Barta and Temple with polynomials for a linear-plus-quadratic potential in a disc

(a) A particle in the unit disc, with ψ = 0 on the boundary, has H = −∇² + V with V = 2r − 12r² (ħ²/2m = 1). E₀ is its lowest energy with angular momentum ℓ = 1. Enclose E₀.
(b) As in (a), with V = 4r − 12r².
(c) As in (a), with V = 8r − 12r².

Bounds are rounded outwards (lower ones down, upper ones up), the second level without V is rounded down, and energy variances are rounded up. Gaps and percentages come from the rounded numbers as printed.

(a) Writing ψ = re^(iθ)f(r) makes f a radial function in 4 dimensions, with ∇²f = f″ + 3f′/r and weight r³.

If f > 0 inside, Barta's inequality gives E₀ ≥ inf U, where U = Hf/f.

For f = (1 − r)(1 + r/2) = 1 − r/2 − r²/2, Hf = 3/(2r) + 4 + 2r − 13r² + 5r³ + 6r⁴, and
  r(1 − r)(2 + r)(U − 9) = 3 − 10r + 13r² − 17r³ + 10r⁴ + 12r⁵ = (r − 1/2)²(15/2 + 2r + 22r² + 12r³) + 2(r − 3/4)² ≥ 0
so E₀ ≥ 9.

For f = (1 − r)(1 + r − r²) = 1 − 2r² + r³, Hf = 16 − 13r − 12r² − 4r³ + 26r⁴ − 12r⁵, and
  (1 − r)(1 + r − r²)(U − 85/8) = 43/8 − 13r + 37r²/4 − 117r³/8 + 26r⁴ − 12r⁵ = r(r − 3/4)²[(1 − r)(4 + 12r) + 1/8] + (175/16)(r − 7/10)² + (1/64 − r/128) ≥ 0
so E₀ ≥ 85/8 = 10.625.

Without V the second level of this sector is j² > 49, with j the second zero of the Bessel function of order 1. As
  V + 10 = 10 + 2r − 12r² = (1 − r)(10 + 12r) ≥ 0
H's second level is E₁ ≥ 49 − 10 = 39 = ρ. If E₁ ≥ ρ, then (H − E₀)(H − ρ) ≥ 0, so a state of mean energy η < ρ and variance σ² gives Temple's bounds η − σ²/(ρ − η) ≤ E₀ ≤ η.

For f = 1 + r/2 − 3r² + 3r³/2, (H − 12)f = −3/(2r) + 12 − 53r/2 + 25r² − 30r³ + 39r⁴ − 18r⁵. Averaging over the normalized measure, ⟨rⁿ⟩ = 4/(n + 4). Then
  ‖f‖² = ⟨1 + r − 23r²/4 + 21r⁴/2 − 9r⁵ + 9r⁶/4⟩ = 1 + 4/5 − 23/6 + 21/4 − 4 + 9/10 = 7/60
  (f, (H − 12)f) = ⟨−3/(2r) + 45/4 − 16r − 53r²/2 + 80r³ − 363r⁴/4 + 129r⁵ − 171r⁶ + 225r⁷/2 − 27r⁸⟩ = −2 + 45/4 − 64/5 − 53/3 + 320/7 − 363/8 + 172/3 − 342/5 + 450/11 − 9 = −323/9240
  ‖(H − 12)f‖² = ⟨9/(4r²) − 36/r + 447/2 − 711r + 5569r²/4 − 2162r³ + 3205r⁴ − 3999r⁵ + 3804r⁶ − 3240r⁷ + 2601r⁸ − 1404r⁹ + 324r¹⁰⟩ = 9/2 − 48 + 447/2 − 2844/5 + 5569/6 − 8648/7 + 3205/2 − 5332/3 + 7608/5 − 12960/11 + 867 − 432 + 648/7 = 109/1155
so η = 12 + (−323/9240)/(7/60) = 12613/1078 and σ² = (109/1155)/(7/60) − (323/1078)² < 0.72. Thus E₀ ≥ 12613/1078 − 0.72/(39 − 12613/1078) > 11.6739.

So 11.6739 ≤ E₀ ≤ 11.7004, a gap of 0.18% of the kinetic energy (14.8). Numerically (uncertified) E₀ ≈ 11.68617. On the same scale the lower bounds 9.0000, 10.6250 and 11.6739 miss it by 18%, 7.2% and 0.083%, and the upper by 0.096%.

(b) For f = (1 − r)(1 + r/2) = 1 − r/2 − r²/2, Hf = 3/(2r) + 4 + 4r − 14r² + 4r³ + 6r⁴, and
  r(1 − r)(2 + r)(U − 91/9) = 3 − 110r/9 + 163r²/9 − 161r³/9 + 8r⁴ + 12r⁵ = (r − 1/2)²[12r(r + 5/6)² + (12 − 83r/9)] + 2r²/9 ≥ 0
so E₀ ≥ 91/9 > 10.1111.

For f = (1 − r)(1 + r − r²) = 1 − 2r² + r³, Hf = 16 − 11r − 12r² − 8r³ + 28r⁴ − 12r⁵, and
  (1 − r)(1 + r − r²)(U − 12) = 4 − 11r + 12r² − 20r³ + 28r⁴ − 12r⁵ = (r − 2/3)²[12r²(1 − r) + 4r/3 + 58/9] + 2(r − 3/4)² + 7/648 ≥ 0
so E₀ ≥ 12.

As
  V + 8 = 8 + 4r − 12r² = (1 − r)(8 + 12r) ≥ 0
H's second level is E₁ ≥ 49 − 8 = 41 = ρ.

For f = 1 + r/2 − 3r² + 3r³/2, (H − 13)f = −3/(2r) + 11 − 25r + 29r² − 75r³/2 + 42r⁴ − 18r⁵. Averaging over the normalized measure, ⟨rⁿ⟩ = 4/(n + 4). Then
  ‖f‖² = ⟨1 + r − 23r²/4 + 21r⁴/2 − 9r⁵ + 9r⁶/4⟩ = 1 + 4/5 − 23/6 + 21/4 − 4 + 9/10 = 7/60
  (f, (H − 13)f) = ⟨−3/(2r) + 41/4 − 15r − 75r²/4 + 137r³/2 − 405r⁴/4 + 159r⁵ − 765r⁶/4 + 117r⁷ − 27r⁸⟩ = −2 + 41/4 − 12 − 25/2 + 274/7 − 405/8 + 212/3 − 153/2 + 468/11 − 9 = −37/1848
  ‖(H − 13)f‖² = ⟨9/(4r²) − 33/r + 196 − 637r + 2751r²/2 − 2401r³ + 3694r⁴ − 4671r⁵ + 18969r⁶/4 − 4194r⁷ + 3114r⁸ − 1512r⁹ + 324r¹⁰⟩ = 9/2 − 44 + 196 − 2548/5 + 917 − 1372 + 1847 − 2076 + 18969/10 − 16776/11 + 1038 − 6048/13 + 648/7 = 249/5005
so η = 13 + (−37/1848)/(7/60) = 13829/1078 and σ² = (249/5005)/(7/60) − (185/1078)² < 0.397. Thus E₀ ≥ 13829/1078 − 0.397/(41 − 13829/1078) > 12.8142.

So 12.8142 ≤ E₀ ≤ 12.8284, a gap of 0.096% of the kinetic energy (14.8). Numerically (uncertified) E₀ ≈ 12.82369. On the same scale the lower bounds 10.1111, 12.0000 and 12.8142 miss it by 18%, 5.6% and 0.064%, and the upper by 0.032%.

(c) For f = (1 − r)(1 − r/4) = 1 − 5r/4 + r²/4, Hf = 15/(4r) − 2 + 8r − 22r² + 17r³ − 3r⁴, and
  r(4 − r)(1 − r)(U − 103/8) = 15 − 119r/2 + 771r²/8 − 807r³/8 + 68r⁴ − 12r⁵ = (r − 5/8)²[(r − 1/3)²(45 − 12r) + 133/4 + 67r/48] + 15/256 + 7r/1024 ≥ 0
so E₀ ≥ 103/8 > 12.87.

For f = (1 − r)(1 + r − 9r²/8) = 1 − 17r²/8 + 9r³/8, Hf = 17 − 71r/8 − 12r² − 17r³ + 69r⁴/2 − 27r⁵/2, and
  (1 − r)(8 + 8r − 9r²)(U − 59/4) = 18 − 71r + 619r²/4 − 1075r³/4 + 276r⁴ − 108r⁵ = (r − 2/3)²[(1 − r)[108(r − 1/9)² + 233/12] + 35/36] + (529/36)(r − 52/69)² ≥ 0
so E₀ ≥ 59/4 = 14.75.

As
  V + 4 = 4 + 8r − 12r² = (1 − r)(4 + 12r) ≥ 0
H's second level is E₁ ≥ 49 − 4 = 45 = ρ.

For f = 1 − r, (H − 15)f = 3/r − 15 + 23r − 20r² + 12r³. Averaging over the normalized measure, ⟨rⁿ⟩ = 4/(n + 4). Then
  ‖f‖² = ⟨1 − 2r + r²⟩ = 1 − 8/5 + 2/3 = 1/15
  (f, (H − 15)f) = ⟨3/r − 18 + 38r − 43r² + 32r³ − 12r⁴⟩ = 4 − 18 + 152/5 − 86/3 + 128/7 − 6 = 2/105
  ‖(H − 15)f‖² = ⟨9/r² − 90/r + 363 − 810r + 1201r² − 1280r³ + 952r⁴ − 480r⁵ + 144r⁶⟩ = 18 − 120 + 363 − 648 + 2402/3 − 5120/7 + 476 − 640/3 + 288/5 = 263/105
so η = 15 + (2/105)/(1/15) = 107/7 and σ² = (263/105)/(1/15) − (2/7)² = 1837/49. Thus E₀ ≥ 107/7 − (1837/49)/(45 − 107/7) = 2917/208 > 14.02.

So 14.75 ≤ E₀ ≤ 15.29, a gap of 3.7% of the kinetic energy (14.7). Numerically (uncertified) E₀ ≈ 15.079. On the same scale the lower bounds 12.87, 14.75 and 14.02 miss it by 15%, 2.2% and 7.2%, and the upper by 1.4%.